29 particles with the Coulomb repulsion 1/r in a periodic 3D cell

29 identical classical particles lie in a periodic cell of volume 29, which is a 1 : 1 : 2 box. They and their images interact by v(r) = 1/r, in a uniform neutralizing background. Enclose e₀, the least value of the energy per particle e.

Bounds, including those on the frustration, are rounded outwards (lower ones down, upper ones up). Gaps come from the printed bounds.

The edges are 2.438, 2.438, 4.877, and the wave exp(2πik·x) with indices (n₁ n₂ n₃) has k² = q/23.785, where q = 4n₁² + 4n₂² + n₃². Take Ewald's split v = s + w with s = erfc(√π r)/r, and let a hat denote the Fourier transform. Then e = b + ½ Σ s(r) + ½ Σ m ŵ(k). The first sum is over a particle's partners and images, averaged over particles, and the second over k ≠ 0, with m = |Σ exp(2πik·x)|²/841. The constant is b = [−ŝ(0) − w(0)]/2 = −1.5. Both sums are nonnegative, and a particle's own images give 8.05×10⁻¹⁰, so e₀ ≥ −1.5000.

A Bravais lattice fits if its reciprocal basis has integer indices with determinant ±29. The best found are:
basis | q | first three r (partners) | ½ Σ s | ½ Σ m ŵ | e, at most
(1 −1 −4) (2 −1 2) (1 2 −3) | 24, 24, 29 | 0.995 (2), 1.057 (2), 1.08 (2) | 0.03205 | 0.03644 | −1.43151
(2 −1 2) (1 2 2) (2 1 −3) | 24, 24, 29 | 0.995 (2), 1.026 (2), 1.08 (2) | 0.0332 | 0.0372 | −1.4296
(1 2 2) (0 2 −3) (2 −1 −3) | 24, 25, 29 | 0.94 (2), 1.08 (2), 1.131 (2) | 0.03480 | 0.03735 | −1.4278
(1 −1 −4) (2 1 2) (0 2 −3) | 24, 24, 25 | 0.995 (2), 1.016 (2), 1.026 (2) | 0.03584 | 0.04030 | −1.4238
The best of 304 numerical descents is lower by 0.00616. A particle's nearest partners average 1.1 at 1.01–1.02, 1.24 at 1.07, 6.62 at 1.09–1.14, 1.24 at 1.16–1.17, 0.55 at 1.20 and 0.55 at 1.22, and its verified energy gives e₀ ≤ −1.43767.

Following Delsarte and Yudin, move a function g(x) = Σ g_k cos(2πk·x)/29 from the first sum to the second. Both stay nonnegative if g lies below s summed over images and g_k ≥ −ŵ(k), and the bound rises by [g₀ − g(0)]/2. Linear programs find g, and Taylor bounds on boxes prove the inequality. Gaps are relative to the 0.0623 between b and the upper bound. Unused waves have g_k = 0, so their ½ Σ m ŵ is dropped, which is listed for the best trial on the same scale. The relaxed (dual) optimum can give an unused wave an impossible m ≤ −0.002, and the first with k² < 5.5 is named.
q up to | waves | lower bound | gap | dropped | violated | seconds
8 | 28 | −1.4977 | 96% | 53% | m(0 0 3) = −0.73 | 0.3
17 | 76 | −1.4783 | 65% | 48% | m(1 0 4) = −0.25 | 0.3
29 | 174 | −1.4649 | 44% | 6.1% | m(3 0 0) = −0.0075 | 0.6
57 | 482 | −1.44435 | 11% | under 0.1% | m(3 2 3) = −0.062 | 1.7
85 | 854 | −1.44349 | 9.3% | under 0.1% | m(3 3 4) = −0.11 | 3.3
116 | 1332 | −1.44342 | 9.2% | under 0.1% | m(3 0 9) = −0.0099 | 5.8
So −1.44342 ≤ e₀ ≤ −1.43767.

Some waves of the best certificate, with m averaged over those related by symmetry (uncertified; 0 means zero within the solvers' tolerance):
indices | number | q | k | ŵ | ŵ + g_k | m, relaxed | m, trial
(0 0 1) | 2 | 1 | 0.205 | 6.63 | 6.64 | 0 | 5×10⁻⁶
(0 0 2) | 2 | 4 | 0.410 | 1.12 | 1.11 | 0 | 9×10⁻⁵
(1 0 0) | 4 | 4 | 0.410 | 1.12 | 1.10 | 0 | 5×10⁻⁶
(1 1 1) | 8 | 9 | 0.615 | 0.256 | 0.227 | 0 | 0.00052
(1 1 3) | 8 | 17 | 0.845 | 0.0472 | 0.0252 | 0 | 0.00034
(2 0 1) | 8 | 17 | 0.845 | 0.0472 | 0.0217 | 0 | 0.0054
(1 0 4) | 8 | 20 | 0.917 | 0.0270 | 0.0110 | 0 | 0.0001
(2 0 2) | 8 | 20 | 0.917 | 0.0270 | 0.00701 | 0 | 0.0016
(2 1 0) | 8 | 20 | 0.917 | 0.0270 | 0.0040 | 0 | 0.0071
(2 1 1) | 16 | 21 | 0.940 | 0.0225 | 0.0022 | 0 | 0.012
(1 1 4) | 8 | 24 | 1.005 | 0.0133 | 0.0019 | 0 | 0.0063
(2 1 2) | 16 | 24 | 1.005 | 0.0133 | 0 | 0.029 | 0.018
(0 0 5) | 2 | 25 | 1.025 | 0.0111 | 0.0015 | 0 | 0.041
(2 0 3) | 8 | 25 | 1.025 | 0.0111 | 0 | 0.061 | 0.0028
(1 0 5) | 8 | 29 | 1.104 | 0.00567 | 0 | 0.029 | 0.0066
(2 1 3) | 16 | 29 | 1.104 | 0.00567 | 0 | 0.39 | 0.45
(2 0 4) | 8 | 32 | 1.160 | 0.00345 | 0 | 0.076 | 0.011
(2 2 0) | 4 | 32 | 1.160 | 0.00345 | 0 | 0.069 | 0.0003
(1 1 5) | 8 | 33 | 1.178 | 0.00294 | 0 | 0.030 | 0.0056
(2 2 1) | 8 | 33 | 1.178 | 0.00294 | 0 | 0.066 | 0.0026
(0 0 6) | 2 | 36 | 1.230 | 0.00181 | 0 | 0.82 | 0.87
Over all waves, and from unrounded values, the trial's ½ Σ (ŵ + g_k) m is 61% of the gap, with 8% from (1 1 1), and its pairs' s − g is the rest.

The infinite bcc crystal has e = −1.44423. This cell provably frustrates it, by between 0.00081 and 0.0066 per particle.